Two-electron density-matrix bounds for triplet isocyanocarbene (HCNC) with C1–N at 2.6 Å, (8e, 8o)

The model geometry, chosen for the triplet, is planar Cs, with these bond lengths in Å: C1–N 1.28; C2–N 1.21; C1–H 1.07. Angles: C1–N–C2 180°, H–C1–N 137°. From there C1–N is set to 2.6 Å, the pieces moving rigidly. H is the Coulomb Hamiltonian of 8 electrons in the 8 natural orbitals of a ³A″ CASSCF/cc-pVDZ solution, with 6 inner orbitals (6 a′) kept full. This finite model is defined by its integrals in double precision, and its lower bounds say nothing about the continuum.

Orbitals (Cs labels; main atomic weights):
1 (a″): π(C2–N); N 2p 66%, C2 2p 34%
2 (a′): in-plane π(C2–N); N 2p 65%, C2 2p 34%
3 (a′): σ(C1–N); N 2p 33%, C1 2p 30%, C1 2s 19%
4 (a′): mixed; C1 2p 50%, C1 2s 21%
5 (a″): C1 2pπ
6 (a′): σ*(C1–N); C1 2p 70%, N 2p 16%
7 (a″): π*(C2–N); C2 2p 62%, N 2p 34%
8 (a′): in-plane π*(C2–N); C2 2p 62%, N 2p 34%

The determinant Φ with occupations |22211000⟩ and unpaired spins up lies at −130.3788 hartree. E is H's lowest triplet eigenvalue, in millihartree (mEh) from there, and −E will be called the correlation energy. How closely does each positivity condition bound E, and what does it forbid?

Energy bounds are rounded outwards (lower ones down, upper ones up). The gaps and percentages that follow come from the printed numbers, and are rounded down where marked ≥.

⟨H⟩ is linear in the one- and two-electron density matrices (the moments), so its minimum under conditions that every state obeys is a lower bound, here certified in interval arithmetic. The minimizing moments are called the optimum. With annihilators a, occupations n = a†a and their total N, ⟨B†B⟩ ≥ 0 for any linear combination B of monomials aa (D), a†a† (Q) or a†a (G). For aaa (T1) or a†aa (T2), the three-electron terms cancel in ⟨B†B + BB†⟩ ≥ 0. With S_z = S = 1, the sum rules are ⟨X(N↑ − 5)⟩ = ⟨X(N↓ − 3)⟩ = ⟨XS₊⟩ = 0 for X = 1 or a†a. They fix 10 ↑↑, 15 ↑↓ and 3 ↓↓ electron pairs, and 3, 15 and 10 hole pairs. The 1,524 distinct moments fill blocks of these sizes.
operators | A′ | A″
D, Q, ΔS_z = 0 | 34 | 30
D, Q, ΔS_z = ±1 | 13 | 15
G, ΔS_z = 0 | 68 | 60
G, ΔS_z = ±1 | 34 | 30
T1, ΔS_z = ±1/2 | 110 | 114
T1, ΔS_z = ±3/2 | 25 | 31
T2, ΔS_z = ±1/2 | 370 | 366
T2, ΔS_z = ±3/2 | 110 | 114

H couples Φ by V = 115 mEh to a function with occupations |22011200⟩ that lies Δ = 524 above it, so those two alone reach about Δ/2 − √(V² + Δ²/4) = −24. Full CI (1,192 ³A″ functions) gives a state Ψ with the leading weights |22211000⟩ 0.776, |22011200⟩ 0.052, |22111100⟩ 0.038, |22021100⟩ 0.034, |22101200⟩ 0.018, |11211011⟩ 0.018 and occupations 1.934, 1.931, 1.740, 1.018, 1.000, 0.245, 0.066, 0.066. Ψ proves E ≤ −164.072 and is numerically exact, so a lower bound's gap to that is its own slack. Among cheaper upper bounds, CISD (178 functions) gives −145.3, CISDT (594 functions) gives −150.6 and CISDTQ (1,010 functions) gives −163.23, with excitations counted by orbital occupations.

In the ladder, Pauli caps each spin orbital at one electron. An eigenvalue is the least value of a condition's mean square over B with coefficients of norm 1, and the last column has those below −10⁻⁵ of the next two conditions, at each optimum.
conditions | E ≥ | gap | gap over −E | seconds | eigenvalues
D | −4243 | 4078.928 | 2486% | 4.0 | Q −3.0, G −12
D+Pauli | −3931 | 3766.928 | 2296% | 3.0 | Q −1.0, G −5.3
DQ | −1781 | 1616.928 | 985% | 2.2 | G −1.9, T1 −0.50
DG | −198.1 | 34.028 | 21% | 3.2 | Q −0.16, T1 −0.16
DQG | −182.09 | 18.018 | 11% | 6.8 | T1 −0.031, T2 −0.032
DQG+T1 | −169.37 | 5.298 | 3.2% | 10 | T2 −0.0053
DQG+T2 | −165.401 | 1.329 | 0.81% | 77 | T1 −0.00087
DQG+T1+T2 | −165.296 | 1.224 | 0.75% | 63 | –

D alone lets orbital 1 [π(C2–N)] hold 3.22 electrons, and Pauli closes 7.6% of the D gap.

The D+Pauli optimum violates Q, for example on orbitals 1 [π(C2–N)] and 2 [in-plane π(C2–N)]. For B = a†₁↑a†₂↑, B†B = (1−n₁↑)(1−n₂↑) = 1 − n₁↑ − n₂↑ + n₁↑n₂↑ has the mean 0.005 in Ψ, but −0.626 in that optimum. In all, Q closes 57% of the D+Pauli gap. Imposing this inequality alone gives E ≥ −3885, or 2.1% of the gain from Q. All of Q on these 2 orbitals gives E ≥ −3880, or 2.4% of that gain.

The DQ optimum violates G, for example on orbitals 1 [π(C2–N)], 5 [C1 2pπ] and 7 [π*(C2–N)]. Take B₁ = a†₅↓a₁↑ and B₂ = a†₅↓a₇↑.
rounded mean of | Ψ | DQ
B₁†B₁ = n₁↑(1−n₅↓) = n₁↑ − n₁↑n₅↓ | 0.954 | 0.170
B₂†B₂ = (1−n₅↓)n₇↑ = n₇↑ − n₅↓n₇↑ | 0.033 | 0.017
B₁†B₂ = (1 − n₅↓)a†₁↑a₇↑ | 0.005 | −0.399
In the last column the cross term's size exceeds the Cauchy–Schwarz limit √(0.170×0.017) = 0.054. For B = B₁ + B₂, ⟨B†B⟩ = 0.170 + 0.017 − 2×0.399 = −0.611, against 0.997 in Ψ. In all, G closes 99% of the DQ gap. Imposing this 2×2 block alone gains next to nothing. All of G on these 3 orbitals gives E ≥ −1777, or 0.3% of the gain from G.

The DG optimum violates Q, for example on orbitals 5 [C1 2pπ] and 6 [σ*(C1–N)]. For B = a†₅↑a†₆↑, B†B = (1−n₅↑)(1−n₆↑) = 1 − n₅↑ − n₆↑ + n₅↑n₆↑ has the rounded mean 0.000 in Ψ, but −0.039 in that optimum. In all, Q closes 47% of the DG gap. Imposing this inequality alone gives E ≥ −197.3, or 5.0% of the gain from Q. All of Q on these 2 orbitals gives E ≥ −197.3, or 5.0% of that gain.

The DQG optimum violates T1, for example on orbitals 3 [σ(C1–N)], 4 [mixed] and 6 [σ*(C1–N)]. For B = a₆↑a₄↓a₃↓ (braces are anticommutators), {B†, B} = n₃↓n₄↓n₆↑ + (1−n₃↓)(1−n₄↓)(1−n₆↑) = 1 − n₃↓ − n₄↓ − n₆↑ + n₃↓n₄↓ + n₃↓n₆↑ + n₄↓n₆↑ has the mean 0.004 in Ψ, but −0.011 in that optimum. In all, T1 closes 71% of the DQG gap. Imposing this inequality alone gives E ≥ −182.01, or 0.6% of the gain from T1. All of T1 on these 3 orbitals gives E ≥ −181.19, or 7.1% of that gain.

The DQG optimum violates T2, for example on orbitals 1 [π(C2–N)], 6 [σ*(C1–N)] and 7 [π*(C2–N)]. For B = a†₆↑a₇↓a₁↓, {B†, B} = n₁↓(1−n₆↑)n₇↓ + (1−n₁↓)n₆↑(1−n₇↓) = n₆↑ − n₁↓n₆↑ + n₁↓n₇↓ − n₆↑n₇↓ has the mean 0.002 in Ψ, but −0.011 in that optimum. In all, T2 closes 93% of the DQG gap. Imposing this inequality alone gains next to nothing. All of T2 on these 3 orbitals gives E ≥ −182.00, or 0.5% of the gain from T2.

The DQG+T1 optimum violates T2, for example on orbitals 1 [π(C2–N)], 3 [σ(C1–N)], 4 [mixed], 6 [σ*(C1–N)] and 7 [π*(C2–N)]. Take B₁ = a†₃↓a₇↑a₁↑, B₂ = a†₆↓a₇↑a₁↑ and B₃ = a†₄↓a₇↑a₁↑.
rounded mean of | Ψ | DQG+T1
{B₁†, B₁} = n₁↑(1−n₃↓)n₇↑ + (1−n₁↑)n₃↓(1−n₇↑) = n₃↓ − n₁↑n₃↓ + n₁↑n₇↑ − n₃↓n₇↑ | 0.00127 | 0.00239
{B₂†, B₂} = n₁↑(1−n₆↓)n₇↑ + (1−n₁↑)n₆↓(1−n₇↑) | 0.00237 | 0.00196
{B₃†, B₃} = n₁↑(1−n₄↓)n₇↑ + (1−n₁↑)n₄↓(1−n₇↑) | 0.00261 | 0.00157
{B₁†, B₂} = −[n₁↑n₇↑ − (1−n₁↑)(1−n₇↑)]a†₆↓a₃↓ = (1 − n₁↑ − n₇↑)a†₆↓a₃↓ | 0.00006 | 0.00058
{B₁†, B₃} = −[n₁↑n₇↑ − (1−n₁↑)(1−n₇↑)]a†₄↓a₃↓ = (1 − n₁↑ − n₇↑)a†₄↓a₃↓ | −0.00013 | 0.00148
{B₂†, B₃} = −[n₁↑n₇↑ − (1−n₁↑)(1−n₇↑)]a†₄↓a₆↓ = (1 − n₁↑ − n₇↑)a†₄↓a₆↓ | −0.00115 | −0.00096
For B = 2B₁ − 2B₂ − 3B₃, the last column gives ⟨B†B + BB†⟩ = 4×0.00239 + 4×0.00196 + 9×0.00157 − 8×0.00058 − 12×0.00148 − 12×0.00096 = −0.00239, against 0.02533 in Ψ. In all, T2 closes 77% of the DQG+T1 gap. Imposing this 3×3 block alone gains next to nothing. All of T2 on these 5 orbitals gains next to nothing.

The optima's moments, here and above, are uncertified. In this selection, n with no arrow counts both spins, and S is an orbital's spin.
rounded mean of | Ψ | DQG+T1+T2 | DQG+T1 | DQG | DQ
n₁ | 1.934 | 1.930 | 1.918 | 1.863 | 1.279
n₂ | 1.931 | 1.928 | 1.915 | 1.863 | 1.279
n₃ | 1.740 | 1.739 | 1.742 | 1.735 | 1.008
n₄ | 1.018 | 1.019 | 1.028 | 1.080 | 1.000
n₅ | 1.000 | 0.999 | 0.995 | 0.975 | 1.000
n₆ | 0.245 | 0.248 | 0.257 | 0.320 | 0.993
n₇ | 0.066 | 0.069 | 0.073 | 0.082 | 0.721
n₈ | 0.066 | 0.068 | 0.073 | 0.082 | 0.720
a†₆↑a†₆↓a₃↓a₃↑ | −0.213 | −0.212 | −0.208 | −0.189 | 0.090
a†₇↑a†₇↓a₁↓a₁↑ | −0.129 | −0.131 | −0.137 | −0.144 | −0.109
a†₈↑a†₈↓a₂↓a₂↑ | −0.128 | −0.130 | −0.136 | −0.143 | −0.108
S₄·S₅ | 0.193 | 0.193 | 0.192 | 0.183 | −0.094
S₅·S₆ | 0.018 | 0.018 | 0.019 | 0.020 | −0.090

So −165.296 ≤ E ≤ −164.072. CISD provably holds at least 145.3/182.09 ≥ 79.7% of the correlation energy by DQG, and 145.3/165.296 ≥ 87.9% by DQG+T1+T2.